Bounds from concavity in the Hubbard model on the zigzag ladder at n = 2/3

Spin-½ electrons move on an infinite one-dimensional lattice. The bonds are of two types:
  α (first neighbours): j–(j+1), with t = 1
  β (second neighbours): j–(j+2), with t = 0.3
Each site has four bonds.

  H = −Σ_bonds t T_ij + Σ_sites U d_i,

with T_ij = Σ_σ (c†_iσ c_jσ + h.c.), n_i = n_i↑ + n_i↓ and d_i = n_i↑ n_i↓. Here U = 5. There are n = 2/3 electrons per site, and e is the ground-state energy per site. Let x = 0.3 be the hopping on the β bonds. What do energy bounds at other values of x prove about w = ⟨∂H/∂x⟩ per site, in any ground state at x = 0.3?

Bounds on e and w are rounded outwards (lower ones down, upper ones up). Gaps come from the printed numbers.

Here w = −⟨T_ij on β bonds⟩, averaged over equivalent terms. The ground state at x = 0.3 is a trial state at any other x, so e(x) ≤ e(0.3) + (x − 0.3)w. A lower bound at a larger x therefore limits w from below, and one at a smaller x from above.

Lower bounds come from Anderson's argument. In a symmetry-averaged state equivalent terms have equal means, so one cell of H − μ Σ n_i has the same mean as any cluster operator h with the same total coefficient for each type of term. That mean is at least the lowest level of h over all particle numbers. The coefficients are optimized on the sites 0 1 2 3, and then on 0 1 2 3 4 5 6 7, there with T_ij and S_i·S_j allowed on further pairs (S_i the spin at i), in 8 s a point. Upper bounds are from matrix-product states of bond dimension up to 56. The gap between the two is given relative to the energy that the upper bound gains over uncorrelated sites, filled at random so as to minimize just the on-site terms. These have energy 0.

At x = 0.3, with sites numbered from 1 as listed, the coefficients on four sites, at μ = 0.444, round to
  h = −0.675(T_12 + T_34)/2 − 0.325 T_23 − 0.3(T_13 + T_24)/2 + 1.611(d_1 + d_4)/2 + 3.389(d_2 + d_3)/2 − 0.104(n_1 + n_4)/2 − 0.34(n_2 + n_3)/2.
With 0, 1, 2, … electrons the lowest levels are about 0.00, −0.81, −1.364, −1.364, −1.16, −0.25, 0.69, 2.23, 4.11. The proved minimum gives e ≥ −1.3644 + 0.444 × 2/3 ≥ −1.069.

At x = 0.6, the coefficients on four sites, at μ = 0.89, round to
  h = −0.77(T_12 + T_34)/2 − 0.23 T_23 − 0.6(T_13 + T_24)/2 + 1.97(d_1 + d_4)/2 + 3.03(d_2 + d_3)/2 − 0.22(n_1 + n_4)/2 − 0.67(n_2 + n_3)/2.
The levels are about 0.00, −1.06, −1.877, −1.876, −1.71, −0.96, 0.14, 1.62, 3.22. The proved minimum gives e ≥ −1.8771 + 0.89 × 2/3 ≥ −1.284. A separate certificate, not shown, has less rounded coefficients, and its own minimum over all particle numbers gives −1.283.

The table's other lower bounds, including all those on 8 sites, come from separate certificates that are not shown. Unless stated otherwise, what follows uses the better lower bound in each row.
x | lower bound, 4 sites | lower bound, 8 sites | upper bound | gap
0 | −0.864 | −0.807 | – | –
0.075 | −0.914 | −0.845 | – | –
0.15 | −0.965 | −0.883 | −0.853 | 3.5%
0.225 | −1.016 | −0.923 | – | –
0.3 | −1.069 | −0.963 | −0.925 | 4.1%
0.45 | −1.175 | −1.045 | – | –
0.6 | −1.283 | −1.129 | −1.075 | 5.0%
0.9 | −1.511 | −1.301 | – | –
1.2 | −1.867 | −1.487 | – | –

The chords from x = 0.3 are:
  to 0: w ≤ (−0.925 + 0.807)/0.3 ≤ −0.393
  to 0.075: w ≤ (−0.925 + 0.845)/0.225 ≤ −0.355
  to 0.15: w ≤ (−0.925 + 0.883)/0.15 ≤ −0.280
  to 0.225: w ≤ (−0.925 + 0.923)/0.075 ≤ −0.026
  to 0.45: w ≥ (−1.045 + 0.925)/0.15 ≥ −0.800
  to 0.6: w ≥ (−1.129 + 0.925)/0.3 ≥ −0.680
  to 0.9: w ≥ (−1.301 + 0.925)/0.6 ≥ −0.627
  to 1.2: w ≥ (−1.487 + 0.925)/0.9 ≥ −0.625
So −0.625 ≤ w ≤ −0.393, from x = 1.2 and 0. The trial state has −0.489 (uncertified). With four sites the range is −0.977 to −0.203. The short chord to 0.45 is not the best, and over so small a step the gap 0.038 amounts to 0.25 in w.

At x = 0.15 the best chords go to 0.9 and 0: w ≥ (−1.301 + 0.853)/0.75 ≥ −0.598 and w ≤ (−0.853 + 0.807)/0.15 ≤ −0.306, against −0.471 in the trial state.
At x = 0.6 the best chords go to 1.2 and 0: w ≥ (−1.487 + 1.075)/0.6 ≥ −0.687 and w ≤ (−1.075 + 0.807)/0.6 ≤ −0.446, against −0.513 in the trial state.
These two ranges overlap, so they do not prove that w changes at all. Concavity also fills in the table: e(0.375) is at least the average of −0.963 and −1.045, so at least −1.004, and at most −0.925 + 0.075 × (−0.393) ≤ −0.954.